Quantum Max Cut on a graph with 7 vertices and 17 edges

On 7 qubits, hᵢⱼ = (1 − SWAPᵢⱼ)/2 projects on a singlet. Bound the top eigenvalue λ of Σ hᵢⱼ over the 17 edges 1–2, 1–4, 1–5, 1–7, 2–3, 2–5, 2–6, 2–7, 3–4, 3–5, 3–7, 4–5, 4–6, 4–7, 5–6, 5–7, 6–7.

Bounds are rounded outwards (lower ones down, upper ones up). Percentages come from the printed bounds, and the share of λ that the matching achieves is rounded down.

Any state's score bounds λ from below. A maximum cut, {1,3,6,7} | {2,4,5}, misses 1–7, 2–5, 3–7, 4–5, 6–7, and scores 12/2 as a product state. Singlets on the matching 1–7, 2–6, 3–4 leave 1/4 on the other edges, and score 3 + 14/4 = 6.5.

From above, a star of d edges has Σh ≤ (d+1)/2, so the positive parts of 2⟨h⟩ − 1 form a fractional matching. Its dual, yᵢ + yⱼ ≥ 1 with y = 1/2 on every vertex, gives λ ≤ (17 + 3.5)/2 = 10.25.

Squares of Hermitian operators are nonnegative, and expand by h² = h and {hᵢⱼ, hᵢₖ} = (hᵢⱼ + hᵢₖ − hⱼₖ)/2. Images are under the 24 symmetries generated by (3 6), (2 4), (5 7) and (1 3).
  (9 − 4(h₁₂ + h₁₄ + h₁₅ + h₁₇))² = 81 − 32(h₁₂ + h₁₄ + h₁₅ + h₁₇) − 8(h₂₄ + h₂₅ + h₂₇ + h₄₅ + h₄₇ + h₅₇), weight 1, 3 images
  (9 − 4(h₁₂ + h₂₃ + h₂₅ + h₂₆ + h₂₇))² = 81 − 24(h₁₂ + h₂₃ + h₂₅ + h₂₆ + h₂₇) − 8(h₁₃ + h₁₅ + h₁₆ + h₁₇ + h₃₅ + h₃₆ + h₃₇ + h₅₆ + h₅₇ + h₆₇), weight 1, 2 images
  (9 − 4(h₁₅ + h₂₅ + h₃₅ + h₄₅ + h₅₆ + h₅₇))² ≤ 81 − 16(h₁₅ + h₂₅ + h₃₅ + h₄₅ + h₅₆ + h₅₇) − 8(h₁₂ + h₁₄ + h₁₇ + h₂₃ + h₂₆ + h₂₇ + h₃₄ + h₃₇ + h₄₆ + h₄₇ + h₆₇) (non-edges dropped), weight 1, 2 images
The weighted sum is ≥ 0, with constant 3×81 + 2×81 + 2×81 = 567. Dropping non-edges, each coefficient of −h should reach 72:
  1–2, 1–4, 2–3, 2–6, 3–4, 4–6: 32 + 24 + 2×8 = 72
  1–5, 1–7, 3–5, 3–7, 5–6, 6–7: 32 + 3×8 + 16 = 72
  2–5, 2–7, 4–5, 4–7: 4×8 + 24 + 16 = 72
  5–7: 5×8 + 2×16 = 72
So λ ≤ 567/72 = 7.875.

Diagonalization certifies 7.49999 ≤ λ ≤ 7.50001. Measured from the lower end, the stars are 37% off and these squares 5.0%. At level k of a hierarchy, a semidefinite program finds the best sum of squares of degree-k polynomials in Paulis or swaps:
  Pauli level 1 (6 moments): λ ≤ 9.8751, 32% off
  swap level 1 (20 moments): λ ≤ 7.7686, 3.6% off
  Pauli level 2 (20 moments): λ ≤ 7.7604, 3.5% off
  swap level 2 (31 moments, 0.6 s): λ ≤ 7.50001, <0.001% off

Uncertified ⟨h⟩ at swap level 1 (in brackets, one of several top eigenstates, symmetrized), for one edge of each symmetry class: 0.61 (0.51) on 1–2, 0.46 (0.53) on 1–5, 0.24 (0.25) on 2–5, 0.39 (0.27) on 5–7. The relaxation puts 7.769 on the 21 pairs within {1…7}, where a total spin ≥ 1/2 allows (7 − 1)(7 + 3)/8 = 7.5. That constraint alone gives 7.50001, closing over 99% of the gap.

Total spin 7/2 scores 0. For each lower total spin S, the top eigenvalue, and its bound from swap level 1 with ⟨hS²⟩ = S(S+1)⟨h⟩ imposed:
  S = 5/2, irrep [6,1], dimension 7 − 1 = 6: 3.5; bound 3.501
  S = 3/2, irrep [5,2], dimension 21 − 7 = 14: 6; bound 6.001
  S = 1/2, irrep [4,3], dimension 35 − 21 = 14: 7.5; bound 7.501
Only S = 1/2 has a bound reaching λ.

By the printed squares alone, the matching achieves 6.5/7.875 ≥ 82.5% of λ.